Weighted clusters for the spin-1 bilinear-biquadratic model on the bilayer honeycomb lattice, J = (1, 1), b = 1.5

Spins 1 sit on the infinite bilayer honeycomb lattice. Its 2D cell has four sites (A1 to A4), and A2(−1,0) is A2 shifted by (−1,0) cells. Each cell's eight bonds form two symmetry classes:
class 1, J₁ = 1: A1–A2, A1–A2(−1,0), A1–A2(0,−1), A3–A4, A3–A4(1,0), A3–A4(0,1) (in a layer, making separate nets)
class 2, J₂ = 1: A1–A4, A2–A3 (rungs, making dimers)
H = Σ J [Sᵢ·Sⱼ + b (Sᵢ·Sⱼ)²] counts each bond once, with b = 1.5 and ħ = 1. Bound the ground-state energy per site, e.

Bounds are rounded outwards (lower ones down, upper ones up), and a tiny safety margin can shift even round values. Unless stated otherwise, gaps and percentages come from the printed numbers.

Let c₁, c₂ be the means of ⟨S·S⟩ over each class and q₁, q₂ those of ⟨(S·S)²⟩ over each class. Then e = 1.5 c₁ + 0.5 c₂ + 2.25 q₁ + 0.75 q₂. One bond has S·S = −2, −1, 1 at total spin 0, 1, 2, with levels 4, 0.5, 2.5. Term by term, e ≥ 2 × 0.5 = 1.0000.

Any state bounds e from above. These repeat a unit along the given cell vectors, perhaps with commuting or disjoint gates on top, so that interval arithmetic can evaluate them on the infinite lattice.
optimized unit | repeated by | e ≤
four unentangled spins | (1,0) (0,1) | 3 + 10⁻⁶
two 10-site clusters | (2,−5) (1,0) | 2.6329
two 10-site clusters joined by four 3-site and four 2-site gates | (2,−5) (1,0) | 2.5543

For Anderson's cluster bound, spread one cell's total couplings, 6 for c₁, 2 for c₂, 9 for q₁ and 3 for q₂, over the matching terms in a cluster, to make an operator W. Averaged over its symmetry copies, ⟨W⟩ = 4e in the ground state, so e ≥ λ/4 for its lowest eigenvalue λ. The weights can be tuned, and other terms added with weights that cancel over equivalent places, since neither changes that average. These are six of 22 clusters tried with tuned weights, each the best trade-off of bound and simplicity in its size range, except V, picked as a weaker contrast:
I, A1 with three of its four neighbours: A1, A4, A2(−1,0), A2(0,−1)
II, A1 with its four neighbours: A1, A4, A2, A2(−1,0), A2(0,−1)
III, A1 with its four neighbours and two further sites: A1, A2, A4, A2(−1,0), A2(0,−1), A3(−1,0), A3(0,−1)
IV, a class-1 bond with its six neighbours: A1, A2, A3, A4, A1(1,0), A1(0,1), A2(−1,0), A2(0,−1)
V, a class-2 bond with its six neighbours: A1, A4, A2, A3, A2(−1,0), A2(0,−1), A3(−1,0), A3(0,−1)
VI, a square with six of its eight neighbours: A1, A2, A3, A4, A1(1,0), A1(0,1), A4(1,0), A4(0,1), A2(−1,0), A2(0,−1)

The table has certified lower bounds on e, with the number of free weights in brackets. The gap is from a row's best bound to the best trial state's energy, relative to 1.4457, that state's depth below the infinite-temperature energy 4.
cluster | sites | bonds by class | equal weights | tuned weights | added pair terms | added four-site terms | gap | seconds
I | 4 | 2+1 | 1.6073 | none free | none free | none free | 66% | <0.1
II | 5 | 3+1 | 1.9999 | none free | none free | none free | 38% | <0.1
III | 7 | 5+3 | 1.9004 | 2.0769 (6) | 2.0871 (16) | 2.0904 (45) | 32% | 1
IV | 8 | 6+2 | 1.9239 | 2.1276 (4) | 2.1800 (8) | 2.1821 (13) | 26% | 2
V | 8 | 6+4 | 1.9748 | 2.0981 (2) | none free | none free | 32% | 0.8
VI | 10 | 8+4 | 2.0092 | 2.1733 (12) | 2.2229 (36) | not run | 23% | 36
On VI, tuned weights close 30% of the gap from 2.0092 and added pair terms 9.1%.

Number the sites of VI from 1 to 10. Each row's terms share its weight evenly.
for | terms | equal weight | mean in a ground state of that W | tuned weight
c₁ | 1–2 | 0.75 | −0.198 | 2
c₁ | 1–9, 1–10 | 1.5 | −0.877 | 1.32
c₁ | 2–5, 2–6 | 1.5 | −0.787 | 1.52
c₁ | 3–4 | 0.75 | −0.557 | 0.48
c₁ | 3–7, 3–8 | 1.5 | −0.687 | 0.68
c₂ | 1–4 | 0.5 | −0.185 | 0.7
c₂ | 2–3 | 0.5 | −0.009 | 1.01
c₂ | 5–7, 6–8 | 1 | −0.556 | 0.29
q₁ | 1–2 | 1.125 | 1.142 | 2.78
q₁ | 1–9, 1–10 | 2.25 | 1.010 | 1.79
q₁ | 2–5, 2–6 | 2.25 | 1.021 | 2.49
q₁ | 3–4 | 1.125 | 1.050 | 0.71
q₁ | 3–7, 3–8 | 2.25 | 1.043 | 1.23
q₂ | 1–4 | 0.75 | 1.145 | 1.04
q₂ | 2–3 | 0.75 | 1.275 | 1.44
q₂ | 5–7, 6–8 | 1.5 | 1.057 | 0.52
Equal weights let c₁ be −0.877 on 1–9 but −0.198 on the equivalent 1–2. Tuning gives these two terms the weights 0.66 and 2.0, and both means become −0.591 in a mixture of the tuned W's lowest states. For total Sᶻ = 0, 1, 2, 3, 4, W's lowest levels are 8.6929, 8.6929, 8.7581, 8.8140, 9.0261, and no other sector goes below the least of them. With these rounded weights, interval Cholesky factorization proves W ≥ 8.6929, so e ≥ 2.1732. The table's 2.1733 comes from a separate certificate, with the weights tuned to seven decimals.

That optimum still tells apart operators that the lattice makes equivalent. Added terms equalize the sets (a), (b) and (c) in turn, each the best of up to four tried, using 14 of the 24 further free weights.
set | added terms | mean just before its turn | weight
(a) | S·S on 1–5, 1–6 | −0.031 | 0.21
(a) | S·S on 2–9, 2–10 | −0.014 | 0.36
(a) | S·S on 4–7, 4–8 | −0.232 | −0.29
(a) | S·S on 5–6 | −0.691 | −0.15
(a) | S·S on 7–8 | −0.422 | −0.11
(a) | S·S on 9–10 | −0.897 | −0.02
(b) | (S·S)² on 1–5, 1–6 | 1.380 | 0.09
(b) | (S·S)² on 2–9, 2–10 | 1.408 | 0.37
(b) | (S·S)² on 4–7, 4–8 | 1.280 | −0.31
(b) | (S·S)² on 5–6 | 1.150 | −0.09
(b) | (S·S)² on 7–8 | 1.251 | −0.11
(b) | (S·S)² on 9–10 | 1.200 | 0.05
(c) | S·S on 1–3 | 0.036 | 0.03
(c) | S·S on 2–4 | 0.099 | 0.08
(c) | S·S on 2–7, 2–8 | 0.014 | 0.01
(c) | S·S on 3–5, 3–6 | −0.021 | −0.05
(c) | S·S on 4–9, 4–10 | −0.186 | −0.07
The 16 earlier weights are now 1.44, 1.27, 1.78, 0.58, 0.93, 0.68, 1.11, 0.21, 2.02, 2.23, 2.67, 0.76, 1.32, 0.96, 1.57, 0.47. With this rounding, W ≥ 8.8573, so e ≥ 2.2143, a gain of 0.0411. With unrounded weights, the three steps bring 68%, 23% and 9% of the gain. The table's 2.2229 comes from a separate certificate, with all 36 free weights tuned to seven decimals.

The best lower bound is the table's entry for VI with added pair terms, whose certificate isn't printed. So 2.2229 ≤ e ≤ 2.5543, which is 0.4457 to 0.7771 below the unentangled state's 3. Diagonalizing 12 sites with periods (1,1) (1,−2) gives an uncertified 2.5210.
uncertified mean | optimum of cluster VI | best trial state | difference × coefficient in e
c₁ | −0.5540 | −0.3542 | 0.2997
c₂ | −0.2511 | −0.2614 | −0.0052
q₁ | 1.0439 | 1.0636 | 0.0443
q₂ | 1.1075 | 1.0977 | −0.0074
The last column adds up to 0.3314, which is cluster VI's gap.

Retuning cluster IV, without added terms, at other values of b gives these bounds, beside its uncertified means:
b | e ≥ | c₁ | c₂ | q₁ | q₂
0 | −2.5001 | −1.25 | −1.25 | 2.29 | 2.29
0.5 | −0.3021 | −1.19 | −1.19 | 2.08 | 2.08
1 | 1.0417 | −0.64 | −0.52 | 1.12 | 1.16
2 | 3.1726 | −0.52 | −0.38 | 1.03 | 1.05
2.5 | 4.2012 | −0.49 | −0.36 | 1.02 | 1.04
3.5 | 6.2352 | −0.47 | −0.28 | 1.01 | 1.02
Used as a trial state at another b, the original ground state has energy e + (1.5 q₁ + 0.5 q₂)(b − 1.5), which can't be below that row's bound. Since e ≤ 2.5543, b = 0.5 gives 1.5 q₁ + 0.5 q₂ ≤ (−0.3021 − 2.5543)/(−1) ≤ 2.857.